A Schur complement for atoms coupled to cavities on a square pyramid

The bonds ⟨ij⟩ are 1–2, 1–4, 1–5, 2–3, 2–5, 3–4, 3–5, 4–5. N bosonic excitations hop by −Σ t(bᵢ†bⱼ + bⱼ†bᵢ). On sites 1, 2, 3 and 4 a two-level atom holds at most one, at energy δ, and elsewhere a cavity holds any number, at energy 0. Enclose the lowest eigenvalue E₀ for
  (a) N = 5; t = 1; δ = 1
  (b) N = 5; t = 3; δ = 2
  (c) N = 5; t = 3 on 1–2, 1–4, 2–3, 3–4 and 1 elsewhere; δ = −4

Bounds, including intermediate ones, are rounded outwards (lower ones down, upper ones up). Percentages come from the rounded numbers as printed.

(a) Use the symmetric wavefunction ψ of the N positions, labelled by the sites' occupations. A hop from a site with n bosons then carries a factor n. No off-diagonal element is positive, so by Perron–Frobenius some ground state is nonnegative and has every symmetry. Up to the site permutations (1 2 3 4) and (1 3), the amplitudes (with their weights) are ψ₁ on 11111 (120), ψ₂ on 11102 (240), ψ₃ on 11003 (80), ψ₄ on 10103 (40), ψ₅ on 10004 (20), ψ₆ on 00005 (1). The weight w counts the configurations that share an amplitude, times N!/Π nᵢ!. H is symmetric for the squared norm Σ wψ², and ⟨H⟩ = Σ wψ(Hψ)/Σ wψ². On the amplitudes, H acts as
  (Hψ)₁ = 4ψ₁ − 4ψ₂
  (Hψ)₂ = −2ψ₁ + ψ₂ − 2ψ₃ − ψ₄
  (Hψ)₃ = −6ψ₂ + 2ψ₃ − 2ψ₄ − 2ψ₅
  (Hψ)₄ = −6ψ₂ − 4ψ₃ + 2ψ₄ − 2ψ₅
  (Hψ)₅ = −8ψ₃ − 4ψ₄ − ψ₅ − ψ₆
  (Hψ)₆ = −20ψ₅

Single out ψ₅, which has the lowest diagonal entry. Call its index a, and write Hₐₖ for the coefficient of ψₖ in (Hψ)ₐ. The block Q of the other amplitudes has no positive off-diagonal element. So for any positive vector u, it exceeds the diagonal matrix of the ratios dₖ = (Qu)ₖ/uₖ by a sum of squares. Eliminating those amplitudes then proves H ≥ E, if E is below every dₖ and Σₖ HₐₖHₖₐ/(dₖ − E) ≤ Hₐₐ − E. With u = (1, …, 1) the ratios are 0, −4, −6, −8, 0, and E = −10.29 passes:
  16/(−6 + 10.29) + 8/(−8 + 10.29) + 20/(0 + 10.29) ≤ 9.1667 ≤ −1 + 10.29 = 9.29.

With u = (1, 1, 2, 3, 12) the ratios are 0, −8, −4, −8/3, 0, and E = −8.41 passes:
  16/(−4 + 8.41) + 8/(−8/3 + 8.41) + 20/(0 + 8.41) ≤ 7.3992 ≤ −1 + 8.41 = 7.41.

For an upper bound, ψ = (0, 1, 3, 3, 8, 19) has Hψ = (−4, −8, −22, −28, −63, −160) and ⟨H⟩ = (−1920 − 5280 − 3360 − 10080 − 3040)/(240 + 720 + 360 + 1280 + 361) ≤ −7.9972. Second-order perturbation theory, Hₐₐ − Σₖ HₐₖHₖₐ/(Hₖₖ − Hₐₐ), gives −1 − 16/3 − 8/3 − 20 = −29, provably too low.

Hence −8.41 ≤ E₀ ≤ −7.9972, a gap of 5.2% of the trial energy's depth below the best unsymmetrized configuration (at 0). Numerically (uncertified) E₀ ≈ −8.0825, so the lower bound has 79% of the slack.

(b) Now
  (Hψ)₁ = 8ψ₁ − 12ψ₂
  (Hψ)₂ = −6ψ₁ − 6ψ₃ − 3ψ₄
  (Hψ)₃ = −18ψ₂ + 4ψ₃ − 6ψ₄ − 6ψ₅
  (Hψ)₄ = −18ψ₂ − 12ψ₃ + 4ψ₄ − 6ψ₅
  (Hψ)₅ = −24ψ₃ − 12ψ₄ − 4ψ₅ − 3ψ₆
  (Hψ)₆ = −60ψ₅

Single out ψ₅. With u = (1, 1, 2, 2, 9) the ratios are −4, −24, −11, −17, 0, and E = −27.04 passes:
  144/(−11 + 27.04) + 72/(−17 + 27.04) + 180/(0 + 27.04) ≤ 22.8057 ≤ −4 + 27.04 = 23.04.

For an upper bound, ψ = (1, 2, 5, 6, 13, 30) has Hψ = (−16, −54, −130, −150, −334, −780) and ⟨H⟩ = (−1920 − 25920 − 52000 − 36000 − 86840 − 23400)/(120 + 960 + 2000 + 1440 + 3380 + 900) = −1413/55 ≤ −25.6909. Second-order perturbation theory gives −4 − 18 − 9 − 45 = −76, provably too low.

Hence −27.04 ≤ E₀ ≤ −25.6909, a gap of 5.3% of the trial energy's depth below the best unsymmetrized configuration (at 0). Numerically E₀ ≈ −25.7329, so the lower bound has 97% of the slack.

(c) Now
  (Hψ)₁ = −16ψ₁ − 4ψ₂
  (Hψ)₂ = −2ψ₁ − 18ψ₂ − 2ψ₃ − ψ₄
  (Hψ)₃ = −6ψ₂ − 8ψ₃ − 6ψ₄ − 2ψ₅
  (Hψ)₄ = −6ψ₂ − 12ψ₃ − 8ψ₄ − 2ψ₅
  (Hψ)₅ = −8ψ₃ − 4ψ₄ − 10ψ₅ − ψ₆
  (Hψ)₆ = −20ψ₅

Single out ψ₂. With u = (4, 7, 9, 8, 7) the ratios are −16, −18, −172/9, −179/8, −160/7, and E = −23.05 passes:
  8/(−16 + 23.05) + 12/(−18 + 23.05) + 6/(−172/9 + 23.05) ≤ 5.0343 ≤ −18 + 23.05 = 5.05.

For an upper bound, ψ = (4, 7, 8, 10, 9, 8) has Hψ = (−92, −160, −184, −236, −202, −180) and ⟨H⟩ = (−44160 − 268800 − 117760 − 94400 − 36360 − 1440)/(1920 + 11760 + 5120 + 4000 + 1620 + 64) ≤ −22.9913. Second-order perturbation theory gives −18 − 4 − 6/5 − 3/5 = −23.8, provably too low.

Hence −23.05 ≤ E₀ ≤ −22.9913, a gap of 0.84% of the trial energy's depth below the best unsymmetrized configuration (at −16). Numerically E₀ ≈ −22.9973, so the lower bound has 90% of the slack.